Raising a lower bound a few operators at a time: 6 electrons in 5 orbitals of the molecule N=CSS

The molecule CH₃NS₂ (SMILES N=CSS, with its heavy atoms numbered from the left). Bond lengths in Å: N–C 1.24; C–S3 1.79. We keep 6 electrons in 5 localized RHF/6-31G orbitals, and freeze the other 42. Filled in the mean field: 1 = σ(C–S3), 2 = sp(N), 3 = π(N–C). Empty: 4 = π*(N–C), 5 = σ*(C–S3).

Let a_p and b_p remove an up and a down electron from orbital p, and E_pq = a_p†a_q + b_p†b_q. Then H = Σ h_pq E_pq + ½ Σ (pq|rs) (E_pq E_rs − δ_qr E_ps) is defined by these rounded integrals, with h_pq = h_qp and (pq|rs) = (qp|rs) = (rs|pq). Any others are set to zero. That can drop small repulsion integrals, apart from their mean field, which we add to h. With that and the rounding, this H is only a model of the active space. Energies are in millihartree.
h11 = −2557, h22 = −2689, h33 = −2585, h44 = −2282, h55 = −1816, h12 = 129, h13 = 1, h15 = −314, h25 = −83, h34 = −144
(11|11) = 604, (11|22) = 250, (11|33) = 343, (11|44) = 384, (11|55) = 521, (22|22) = 737, (22|33) = 478, (22|44) = 468, (22|55) = 279, (33|33) = 503, (33|44) = 502, (33|55) = 354, (44|44) = 529, (44|55) = 396, (55|55) = 500
(12|12) = 5, (13|13) = 13, (14|14) = 19, (15|15) = 128, (23|23) = 37, (24|24) = 38, (25|25) = 28, (34|34) = 155, (35|35) = 11, (45|45) = 20
(11|12) = −6, (11|15) = 39, (11|25) = −44, (11|34) = −91, (22|12) = −11, (22|15) = 54, (22|25) = 97, (22|34) = 153, (33|12) = −20, (33|15) = 89, (33|25) = 27, (33|34) = 41, (44|12) = −20, (44|15) = 102, (44|25) = 21, (44|34) = 10, (55|12) = −9, (55|15) = 56, (55|25) = −33, (55|34) = −80
(12|15) = −22, (12|34) = 5, (13|14) = −15, (13|23) = −3, (13|24) = 3, (13|35) = 10, (13|45) = −14, (14|24) = −6, (14|35) = −13, (14|45) = 17, (15|25) = 2, (15|34) = −37, (23|24) = 35, (23|35) = 2, (23|45) = 7, (24|35) = 7, (25|34) = 44, (35|45) = −12

E₀ is the lowest energy of this finite-basis H for 6 electrons with total spin 0. ⟨H⟩ is linear in the moments γ_pq = ⟨E_pq⟩ and Γ(pq|rs) = ⟨E_pq E_rs⟩ − δ_qr γ_ps, the spin-free one- and two-electron reduced density matrices (RDMs). As H is real, we can take the state to be real, with γ_pq = γ_qp and Γ(pq|rs) = Γ(rs|pq) = Γ(qp|sr). Minimizing ⟨H⟩ over all values of the moments that meet a chosen set of necessary conditions is a semidefinite program, and gives a lower bound (the variational 2-RDM method, or bootstrap).

Our operators are the excitations E_pq, the triplet excitations M_pq = √6 b_p†a_q, the singlet pairs S_pq = b_q a_p + b_p a_q, the triplet pairs T_pq = √6 a_q a_p, the hole pairs S† and T†, and c_p = √2 a_p and c†. The square roots only clear fractions. Averaging a state over all directions of its spin leaves γ and Γ unchanged, so we always do so, for trial states too. Then γ and Γ determine the averages of our operators' products. Normal ordering gives
⟨E_pq†E_rs⟩ = δ_pr γ_qs + Γ(qp|rs)
⟨M_pq†M_rs⟩ = 3δ_pr γ_qs − Γ(qp|rs) − 2Γ(qs|rp)
⟨S_pq†S_rs⟩ = Γ(pr|qs) + Γ(ps|qr)

The N-representability conditions that we impose are:
- Sum rules, two for the number of electrons and one for the total spin: Σ γ_pp = 6, Σ_r Γ(pq|rr) = 5γ_pq and Σ_r Γ(pr|rq) = −γ_pq.
- Box bounds: 0 ≤ γ_pp ≤ 2, 0 ≤ Γ(pp|qq) ≤ 4, and any other γ is within ±1 and Γ within ±2.
- ⟨A†A⟩ ≥ 0 for each single operator A above.
- The square O†O has ⟨O†O⟩ ≥ 0 for every real combination O of the operators in a chosen basis, so that their moment matrix ⟨A†B⟩ is positive semidefinite. It has a block for each type of operator, and the constant 1 counts as type E. Complete blocks give the P (S, T), Q (S†, T†) and G (E, M) conditions.

This H is small enough to diagonalize, so we do that first. To make a trial state, we take the main kets of the exact lowest state, and optimize and round their amplitudes. This trial state, which we don't normalize, gives an upper bound. In its kets, pq creates the singlet pair a_p†b_q† + a_q†b_p†, and pp creates a_p†b_p†.
ψ = 500|11 22 33⟩ − 95|11 22 44⟩ − 42|22 33 55⟩ − 16|11 33 44⟩ − 13|11 25 34⟩ − 9|13 22 45⟩ + 9|22 44 55⟩ − 8|11 25 33⟩ − 8|11 33 55⟩ − 6|11 22 34⟩ − 5|22 33 44⟩ + 4|11 23 45⟩ − 4|11 25 44⟩ + 4|12 33 55⟩ + 3|15 22 34⟩ − 2|11 34 55⟩
Its energy is U ≈ −9693.755, and its correlation energy, counted from its first ket, is 50. The orbitals hold 1.98, 1.99, 1.92, 0.08 and 0.02 electrons, each rounded separately. By the gap we mean U minus the lower bound, and by a gain or loss a rise or fall of the lower bound. We also solve with complete blocks beforehand, and use that bound and E₀ to judge our progress and decide when to stop.

We start with the operators that come nearest to annihilating ψ, those whose ⟨A†A⟩ in ψ is under 0.7 times its average over all states with this number and spin:
Block E: all but the constant, E11, E22, E33, E41, E42, E43, E51, E52 and E53
Block M: all but M41, M42, M43, M51, M52 and M53
Block S: all but S11, S12, S13, S22, S23 and S33
Block S†: all but S44†, S45† and S55†
Block T: all but T12, T13 and T23
Block T†: all but T45†
Block c: c4, c5
Block c†: c1†, c2†, c3†
The bound is then −10842.

At each step we look for single operators or small groups that would rule out the current minimizer, and shortlist them, mainly by cheap estimates that use ψ. We try each candidate by solving again, and keep the one that raises the bound most per operator. Those that we show or work through are picked afterwards: the winner, and a sample that favours large gains and violations. Choices are made before rounding, and ties or very near ties are broken arbitrarily. Gains, losses and computed bounds follow from the rounded gaps, so a very small gain or loss shows as zero. Moments, matrix entries, weights and other diagnostics are each rounded from unrounded values, so they can disagree in the last digits, or show as zero when small. Numbers are computed in floating point unless they are called proved. Proved bounds are rounded outwards, and the windows between them come from the printed numbers, as do percentages. By the minimizer we mean the optimal moments, taken near their analytic centre if they aren't unique.

In tables, O combines the new operators, and perhaps some already in the basis, so that its square has a negative average at the minimizer.

Steps 1 to 3, showing only what we keep:
step | gap | add | O | ⟨O†O⟩ | in ψ | gain
1 | 1148 | E43 | E15 − E25 − E43 | −6.0 | 1.6 | 577
2 | 571 | S55† | S11† + S22† + S55† | −12 | 3.2 | 321
3 | 249.6 | S44† | S12† − S22† − S44† | −12 | 3.6 | 145.9

The dual solution is a certificate: it writes ⟨H⟩ as the bound plus nonnegative terms, such as weighted squares. A term's slack is its value in ψ, so the slacks add up to the gap and show where the bound, or ψ, falls short. In a tight certificate, an operator's square can therefore have a large weight only if the operator nearly annihilates ψ. A certificate's split into squares isn't unique, so squares that we quote in different places can come from different splits.

Step 4. The gap is 103.7. We try 27 candidates, and show 6.
Slack in each block or other part of the certificate, leaving out any that rounds to zero: box bounds 80, E 12, M 3, S 1, S† 6, T† 2.
Terms with most slack, taking at most one from each block: 26(2 − Γ(14|35)) has 51; 14(2 + Γ(24|35)) has 28.
The off-diagonal moments that lower the minimizer's energy most, relative to ψ, are Γ(14|35) = 2 (0.02 in ψ; coefficient −26 in ⟨H⟩, counting every term with this moment), Γ(22|34) = −0.15 (−0.03 in ψ; coefficient 306 in ⟨H⟩), Γ(24|35) = −2 (0.03 in ψ; coefficient 14 in ⟨H⟩) and γ15 = 0.031 (0.000 in ψ; coefficient −628 in ⟨H⟩).
add | O | ⟨O†O⟩ | in ψ | gain
E42 | E35 + 0.6 E42 | −1.7 | 0.73 | 27.2
E53 | E14 − 0.6 E53 | −1.7 | 0.66 | 75.5
M53 | M24 − 0.4 M53 | −1.1 | 0.77 | 76.4
S13 | S45 − 0.7 S13 | −2.1 | 0.83 | 48.2
S45† | S23† + 0.7 S45† | −2.3 | 0.83 | 86.6
T45† | T13† − 0.9 T23† − 0.5 T45† | −1.8 | 1.6 | 55.5
We keep S45†, which puts a singlet pair into π*(N–C) and σ*(C–S3). To see why S13† and S45† go together, note that S13†|13 22 45⟩ = −2 S45†|11 22 33⟩ and S13†|15 22 34⟩ = S45†|11 22 33⟩. In ψ, |13 22 45⟩, |15 22 34⟩ and |11 22 33⟩ have amplitudes −9, 3 and 500, so they cancel in S13† − 0.042 S45†. Its square averages to 0.00051 in ψ, against 0.0040 for S13† alone. The new certificate has S45† in the square of S13† − 0.54 S23† − 0.52 S14† − 0.1 S45† + …, with weight 129, and its cross terms with S45† supply all of the coefficient −26 of Γ(14|35) in ⟨H⟩.

Step 5. The gap is 17.08. We try 24 candidates, and show 9.
(a) The minimizer has Γ(25|34) = −0.28 (−0.11 in ψ; coefficient 88 in ⟨H⟩) and Γ(15|34) = 0.17 (0.06 in ψ; coefficient −74 in ⟨H⟩). For A = E34, B = E43, C = E51 and D = E52,
⟨A†A⟩ = γ44 + Γ(34|43) = 0.075
⟨A†B⟩ = Γ(34|34) = −0.359, ⟨B†B⟩ = γ33 + Γ(34|43) = 1.92
⟨A†C⟩ = Γ(15|34) = 0.17, ⟨B†C⟩ = Γ(15|43) = −0.03, ⟨C†C⟩ = γ11 + Γ(15|51) = 1.94
⟨A†D⟩ = Γ(25|34) = −0.28, ⟨B†D⟩ = Γ(25|43) = 0.05, ⟨C†D⟩ = γ12 + Γ(15|52) = −0.01, ⟨D†D⟩ = γ22 + Γ(25|52) = 1.97
So O = A + 0.2B − 0.1C + 0.1D has ⟨O†O⟩ = −0.039, against 0.017 in ψ.
Adding E51 and E52 gains 7.42, and separately they gain 2.40 and 3.52.
(b) The minimizer has Γ(22|55) = 0.08 (0.04 in ψ). For A = M25, B = M55 and C = M52,
⟨A†A⟩ = 3γ55 − 2Γ(22|55) − Γ(25|52) = 0.0104
⟨A†B⟩ = −3Γ(25|55) = −0.031, ⟨B†B⟩ = 3γ55 − 3Γ(55|55) = 0.13
⟨A†C⟩ = −3Γ(25|25) = 0.254, ⟨B†C⟩ = 3γ25 − 3Γ(25|55) = −0.18, ⟨C†C⟩ = 3γ22 − 2Γ(22|55) − Γ(25|52) = 5.75
So O = A + 0.2B − 0.04C has ⟨O†O⟩ = −0.0050, against 0.0054 in ψ.
Adding M52 gains 0.16.
Gains from other candidates: E11 → 0.50; E33, E51 and E52 → 8.85; E52 → 3.52; E53 → 0.33; M43 → 1.24; S11 → 2.31; T45† → 1.08.
We keep E51 and E52.

Step 6. The gap is 9.66. We try 21 candidates, and show 10.
Terms with most slack: the square of E34 + 0.44 E25 − 0.26 E15 + 0.24 E43 + … with weight 172 has 1.5; the square of S13† − 0.57 S14† − 0.1 S45† + 0.1 S35† + … with weight 121 has 1.3.
(a) The minimizer has Γ(44|55) = 0.05 (0.01 in ψ) and Γ(33|55) = 0.053 (0.035 in ψ). For A = E55, B = E44, C = E11 and D = E33,
⟨A†A⟩ = γ55 + Γ(55|55) = 0.050
⟨A†B⟩ = Γ(44|55) = 0.049, ⟨B†B⟩ = γ44 + Γ(44|44) = 0.159
⟨A†C⟩ = Γ(11|55) = 0.023, ⟨B†C⟩ = Γ(11|44) = 0.151, ⟨C†C⟩ = γ11 + Γ(11|11) = 3.940
⟨A†D⟩ = Γ(33|55) = 0.053, ⟨B†D⟩ = Γ(33|44) = 0.014, ⟨C†D⟩ = Γ(11|33) = 3.798, ⟨D†D⟩ = γ33 + Γ(33|33) = 3.817
So O = A − 0.9B + 0.8C − 0.8D has ⟨O†O⟩ = −0.052, against 0.011 in ψ.
Adding E11 and E33 gains 4.32, and separately they gain 1.12 and 1.43.
(b) The minimizer has Γ(33|34) = −0.119 (−0.02 in ψ; coefficient 82 in ⟨H⟩), Γ(33|33) = 1.90, Γ(33|44) = 0.014, Γ(34|34) = −0.367, Γ(34|43) = 0.003, Γ(34|44) = 0.011 and Γ(44|44) = 0.070. For O = S44 + 0.9 S34 + 0.25 S33,
⟨O†O⟩ = 2Γ(44|44) + 0.81[Γ(33|44) + Γ(34|43)] + 0.125Γ(33|33) + 3.6Γ(34|44) + Γ(34|34) + 0.9Γ(33|34) = 0.140 + 0.014 + 0.238 + 0.040 − 0.367 − 0.107 = −0.042, against 0.029 in ψ.
Adding S33 gains 0.68.
Gains from other candidates: E11 → 1.12; E33 → 1.43; E41 → 0.34; M43 → 0.33; M43 and M51 → 1.02; M51 → 0.56; S11 → 1.89; T45† → 0.45.
We keep E11 and E33. The sum E11 + E55 counts the electrons in σ(C–S3) and σ*(C–S3) together, and that number fluctuates much less than its parts: its variance is 0.0058 in ψ, against 0.030 for E11 alone. The new certificate has E11 in the square of E34 − 0.48 E55 + 0.47 E25 − 0.43 E11 + 0.22 E43 + …, with weight 115, and its cross terms with E11 supply −122 of the coefficient −182 of Γ(11|34) in ⟨H⟩.

Step 7. The gap is 5.34. We try 22 candidates.
Terms with most slack: the square of M45 − 0.86 M23 + 0.78 M13 − 0.35 M54 + … with weight 10 has 0.8; the square of S13† + 0.25 S24† − 0.14 S14† − 0.09 S45† + … with weight 121 has 0.7.
Off the diagonal, the energy is lowered most by Γ(15|15) = −0.194 (−0.166 in ψ; coefficient 128 in ⟨H⟩), Γ(25|34) = −0.15 (−0.11 in ψ; coefficient 88 in ⟨H⟩) and Γ(14|35) = 0.12 (0.02 in ψ; coefficient −26 in ⟨H⟩).
As a check, we then solve for each operator not yet in block E, with these gains: the constant → 0.39; E22 → 0.39; E41 → 0.19; E42 → 0.08; E53 → 0.05.
And for each not yet in block M: M41 → 0.00; M42 → 0.02; M43 → 0.14; M51 → 0.14; M52 → 0.01; M53 → 0.00.
And for each not yet in block S: S11 → 0.43; S12 → 0.00; S13 → 0.00; S22 → 0.00; S23 → 0.00; S33 → 0.27.
And for each not yet in block T†: T45† → 0.61.
The best of these is also the best of our candidates. We keep T45†, which puts a triplet pair into π*(N–C) and σ*(C–S3). Note that T23†|11 25 34⟩ = −T45†|11 22 33⟩. These kets have amplitudes −13 and 500 in ψ, so they cancel in T23† − 0.026 T45†. Its square averages to 0.00051 in ψ, against 0.0043 for T23† alone. The new certificate has T45† in the square of T23† − 0.11 T35† − 0.11 T13† − 0.03 T45† + …, with weight 102.

Step 8. The gap is 4.73. We try 20 candidates, and show 10.
(a) The minimizer has Γ(45|45) = −0.007 (0.003 in ψ; coefficient 20 in ⟨H⟩), Γ(35|35) = −0.038 (0.00 in ψ; coefficient 11 in ⟨H⟩), Γ(34|34) = −0.373 (−0.364 in ψ; coefficient 155 in ⟨H⟩), Γ(33|33) = 1.92, Γ(44|44) = 0.073 and Γ(55|55) = 0.016. For O = S44 + 0.6 S55 + 0.2 S33,
⟨O†O⟩ = 2Γ(44|44) + 0.72Γ(55|55) + 0.08Γ(33|33) + 2.4Γ(45|45) + 0.8Γ(34|34) + 0.48Γ(35|35) = 0.146 + 0.012 + 0.154 − 0.017 − 0.298 − 0.018 = −0.021, against 0.023 in ψ.
Adding S33 gains 0.29.
(b) The minimizer has Γ(35|45) = 0.0087 (0.000 in ψ; coefficient −24 in ⟨H⟩), Γ(15|15) = −0.191 (−0.166 in ψ; coefficient 128 in ⟨H⟩), Γ(11|11) = 1.98, Γ(13|14) = −0.001, Γ(33|44) = 0.014 and Γ(34|43) = 0.000. For O = S55 − 0.6 S34 + 0.1 S11,
⟨O†O⟩ = 2Γ(55|55) + 0.36[Γ(33|44) + Γ(34|43)] + 0.02Γ(11|11) − 2.4Γ(35|45) + 0.4Γ(15|15) − 0.24Γ(13|14) = 0.032 + 0.005 + 0.040 − 0.021 − 0.076 + 0.000 = −0.020, against 0.0075 in ψ.
Adding S11 gains 0.31.
Gains from other candidates: E22 → 0.39; E41 → 0.06; E41, E42 and E53 → 0.22; E41 and E53 → 0.18; M42 → 0.03; M43 and M51 → 0.92; M51 → 0.09; S11 and S33 → 0.54.
We keep M43 and M51. Note that M15|22 33 55⟩ = −M51|11 22 33⟩. These kets have amplitudes −42 and 500 in ψ, so they cancel in M15 − 0.084 M51. Its square averages to 0.0024 in ψ, against 0.044 for M15 alone. The new certificate has M51 in the square of M15 − 0.4 M44 − 0.33 M22 − 0.1 M51 + …, with weight 65, and its cross terms with M51 supply 38 of the coefficient 128 of Γ(15|15) in ⟨H⟩.

Step 9. The gap is 3.81. We try 19 candidates, and show 10.
Terms with most slack: the square of E13 − 0.58 E23 − 0.56 E54 + 0.47 E35 + … with weight 47 has 0.6; the square of S22† + 0.93 S33† + 0.83 S11† − 0.24 S12† + … with weight 41 has 0.5; the square of M23 − 0.39 M45 − 0.33 M13 + 0.29 M14 + … with weight 18 has 0.33.
Off the diagonal, the energy is lowered most by Γ(22|25) = −0.038 (−0.026 in ψ; coefficient 194 in ⟨H⟩), Γ(25|34) = −0.133 (−0.114 in ψ; coefficient 88 in ⟨H⟩) and Γ(15|15) = −0.179 (−0.166 in ψ; coefficient 128 in ⟨H⟩).
add | O | ⟨O†O⟩ | in ψ | gain
E22 | E34 + 0.2 E43 + 0.18 E22 − 0.17 E11 + 0.06 E52 − 0.03 E51 | −0.00072 | 0.0029 | 0.35
E41 | E35 − 0.5 E14 + 0.4 E23 − 0.2 E32 − 0.04 E41 | −0.0018 | 0.0036 | 0.08
E41, E53 | E35 − 0.6 E14 + 0.05 E53 − 0.04 E41 | −0.0042 | 0.0059 | 0.25
M41, M42, M53 | M24 + M35 − 0.1 M42 − 0.07 M53 + 0.04 M41 | −0.019 | 0.019 | 0.29
M42 | M45 − 0.9 M35 − 0.8 M24 − 0.4 M54 + 0.2 M32 + 0.1 M42 | −0.017 | 0.091 | 0.06
M42, M53 | M24 + 0.9 M35 − 0.5 M45 + 0.3 M54 − 0.1 M42 − 0.07 M53 | −0.029 | 0.049 | 0.15
M52 | M15 + 0.6 M25 + 0.1 M34 − 0.1 M51 − 0.03 M52 | −0.0028 | 0.0025 | 0.13
S11 | S55 + 0.3 S44 + 0.1 S11 | −0.013 | 0.016 | 0.32
S11, S22, S33 | S55 + 0.9 S44 + 0.2 S33 + 0.1 S11 + 0.1 S22 | −0.13 | 0.020 | 1.01
S33 | S44 + 0.9 S55 + 0.2 S33 | −0.079 | 0.039 | 0.50
We keep S33, which takes a singlet pair from π(N–C). Note that S44|11 22 44⟩ = S33|11 22 33⟩. These kets have amplitudes −95 and 500 in ψ, so they cancel in S44 + 0.19 S33. Its square averages to 0.0054 in ψ, against 0.14 for S44 alone. The new certificate has S33 in the square of S44 − 0.64 S34 + 0.63 S55 + 0.19 S33 + …, with weight 12, and its cross terms with S33 supply 5.8 of the coefficient 11 of Γ(35|35) in ⟨H⟩.

Step 10. The gap is 3.31. We try 13 candidates, and show 7.
Slack by part: E 1.04, M 0.76, S 0.31, S† 0.74, T† 0.46.
The minimizer has Γ(45|45) = −0.0072 (0.003 in ψ; coefficient 20 in ⟨H⟩), Γ(11|11) = 1.98, Γ(13|13) = 0.01, Γ(14|14) = −0.041, Γ(15|15) = −0.177, Γ(33|33) = 1.92, Γ(34|34) = −0.366, Γ(35|35) = −0.010, Γ(44|44) = 0.077 and Γ(55|55) = 0.017. For O = S55 + 0.8 S44 + 0.16 S33 + 0.1 S11,
⟨O†O⟩ = 2Γ(55|55) + 1.28Γ(44|44) + 0.0512Γ(33|33) + 0.02Γ(11|11) + 3.2Γ(45|45) + 0.64Γ(35|35) + 0.4Γ(15|15) + 0.512Γ(34|34) + 0.32Γ(14|14) + 0.064Γ(13|13) = 0.270 (diagonal) − 0.300 (cross terms) = −0.030, against 0.0087 in ψ.
Adding S11 gains 0.36.
Gains from other candidates: the constant → 0.24; E22 → 0.24; M42 → 0.01; M52 → 0.16; M53 → 0.02; S22 → 0.14.
We keep S11, which takes a singlet pair from σ(C–S3). Note that S55|22 33 55⟩ = S11|11 22 33⟩. These kets have amplitudes −42 and 500 in ψ, so they cancel in S55 + 0.084 S11. Its square averages to 0.0018 in ψ, against 0.030 for S55 alone. The new certificate has S11 in the square of S55 + 0.75 S44 − 0.52 S34 + 0.1 S11 + …, with weight 13, and its cross terms with S11 supply 3.9 of the coefficient 19 of Γ(14|14) in ⟨H⟩.

Step 11. The gap is 2.945. We try 11 candidates.
As a check, we then solve for each operator not yet in block E, with these gains: the constant → 0.221; E22 → 0.221; E41 → 0.151; E42 → 0.047; E53 → 0.004.
And for each not yet in block M: M41 → 0.004; M42 → 0.015; M52 → 0.190; M53 → 0.014.
And for each not yet in block S: S12 → 0.007; S13 → 0.000; S22 → 0.144; S23 → 0.000.
The best of these is also the best of our candidates. We keep the constant.

Step 12. The gap is 2.724. We try 9 candidates, and show 5.
Terms with most slack: the square of E13 + 0.8 E45 − 0.8 E23 − 0.55 E54 + … with weight 26 has 0.45; the square of M15 + 0.43 M55 + 0.3 M22 + 0.28 M33 + … with weight 94 has 0.25.
Off the diagonal, the energy is lowered most by Γ(15|15) = −0.175 (−0.166 in ψ; coefficient 128 in ⟨H⟩), Γ(14|35) = 0.06 (0.02 in ψ; coefficient −26 in ⟨H⟩), Γ(15|34) = 0.070 (0.058 in ψ; coefficient −74 in ⟨H⟩) and Γ(22|25) = −0.031 (−0.026 in ψ; coefficient 194 in ⟨H⟩).
add | O | ⟨O†O⟩ | in ψ | gain
E41 | E35 − 0.8 E14 + 0.7 E24 − 0.05 E41 | −0.0043 | 0.0030 | 0.158
E53 | E14 + 0.7 E45 − 0.3 E24 − 0.3 E31 + 0.1 E32 − 0.03 E53 | −0.00090 | 0.0087 | 0.008
M52 | M34 + 0.9 M25 + 0.3 M15 − 0.2 M43 − 0.04 M52 | −0.0055 | 0.0056 | 0.194
M53 | M23 − 0.3 M13 + 0.2 M32 + 0.17 M54 − 0.06 M31 − 0.016 M53 | −0.00032 | 0.0037 | 0.019
S22 | S55 + 0.8 S44 + 0.15 S33 + 0.1 S11 + 0.06 S22 | −0.011 | 0.0043 | 0.166
We keep M52, which moves an electron from sp(N) to σ*(C–S3) and flips its spin.

With 15 operators added, the bound is −9696.285 and the gap is 2.530. We stop here, because little is left to gain in this way.

Gains from completing one block: E → 0.194; M → 0.035; S → 0.154; T → 0.000.
Completing every block, which gives all of P, Q and G, would leave a gap of 2.143. Adding the T1 and T2 conditions as well, ⟨O†O + OO†⟩ ≥ 0 for every cubic O, would leave 0.214.

Call an orbital full if it holds over 1.5 electrons in ψ, empty if under 0.5, and otherwise half-full. This is what the bound loses when a whole class of operators is taken out of the basis, leaving aside the constant and any linear operators:
block | takes electrons from | puts them into | operators | loss
E | full | full | 8 | 2.42
E | empty | full | 6 | 37.8
E | full | empty | 3 | 35.6
E | empty | empty | 4 | 2.67
M | full | full | 9 | 0.156
M | empty | full | 6 | 1.41
M | full | empty | 3 | 1.37
M | empty | empty | 4 | 0.193
S | full, full | – | 2 | 0.83
S | empty, full | – | 6 | 0.106
S | empty, empty | – | 3 | 0.83
S† | – | full, full | 6 | 103.8
S† | – | empty, full | 6 | 1.19
S† | – | empty, empty | 3 | 101.8
T | empty, full | – | 6 | 0.000
T | empty, empty | – | 1 | 0.000
T† | – | full, full | 3 | 0.50
T† | – | empty, full | 6 | 0.83
T† | – | empty, empty | 1 | 0.332

A cheaper search takes the candidate with the highest score per operator at each step, without trying the others. Let −v be the lowest eigenvalue that the candidate's block would have at the minimizer, and s the average in ψ of that eigenvector's square. To offset the factors √6, we divide the violations in blocks M, T and T† by 3 before comparing them. From the same start, each score picks up to 13 operators, and stops sooner if it finds no candidate that fits. These are its picks, and the gap after each:
By the violation v: S44† → 732; S55† → 406; S45† → 248.1; E43 → 17.08; S11 → 14.77; E52 → 11.10; E51 → 7.77; S33 → 7.35; E33 → 6.32; M43 and M51 → 5.04; E11 → 3.35; S22 → 3.22.
By the relative violation v/(v + s): S45† → 985; E43 → 487; M43 → 476; S12 → 447; S55† → 135.1; S44† → 15.79; S11 → 13.96; M51 → 13.65; S33 → 13.40; E51 → 11.03; E52 → 6.42; T45† → 6.03; S22 → 5.66.
By their product v²/(v + s): S44† → 732; S55† → 406; S45† → 248.1; E43 → 17.08; S11 → 14.77; E52 → 11.10; E51 → 7.77; S33 → 7.35; M43 and M51 → 6.50; E33 → 5.04; E11 → 3.35; S22 → 3.22.
The search above left 2.945 after 13 operators.

The sum-of-squares certificate for the conditions that we chose, rounded to rational numbers and verified in exact arithmetic, proves E₀ ≥ −9696.285. These are some of its main squares:
weight | operator | slack
226 | E34 − 0.5 E11 − 0.48 E55 + 0.9 + … | 0.33
126 | E15 − 0.35 E25 + 0.19 E44 − 0.17 E55 + … | 0.10
124 | M15 + 0.22 M25 + 0.17 M55 − 0.09 M51 + … | 0.17
66 | S11† − 0.16 S25† − 0.13 S34† + 0.13 S33† + … | 0.07
23 | S33† − 0.43 S12† − 0.22 S34† + 0.2 S44† + … | 0.05
20 | M34 + 0.65 M25 + 0.34 M44 + 0.19 M21 + … | 0.05
Since E34 puts an electron into the nearly full π(N–C), it nearly annihilates ψ, and its square averages to only 0.079 there.

With the trial state, we have proved −9696.285 ≤ E₀ ≤ −9693.755, a window of 2.530, or 5.1% of ψ's correlation energy. Our earlier diagonalization gave E₀ ≈ −9693.954, so the lower bound is off by 2.331 and the upper by 0.199.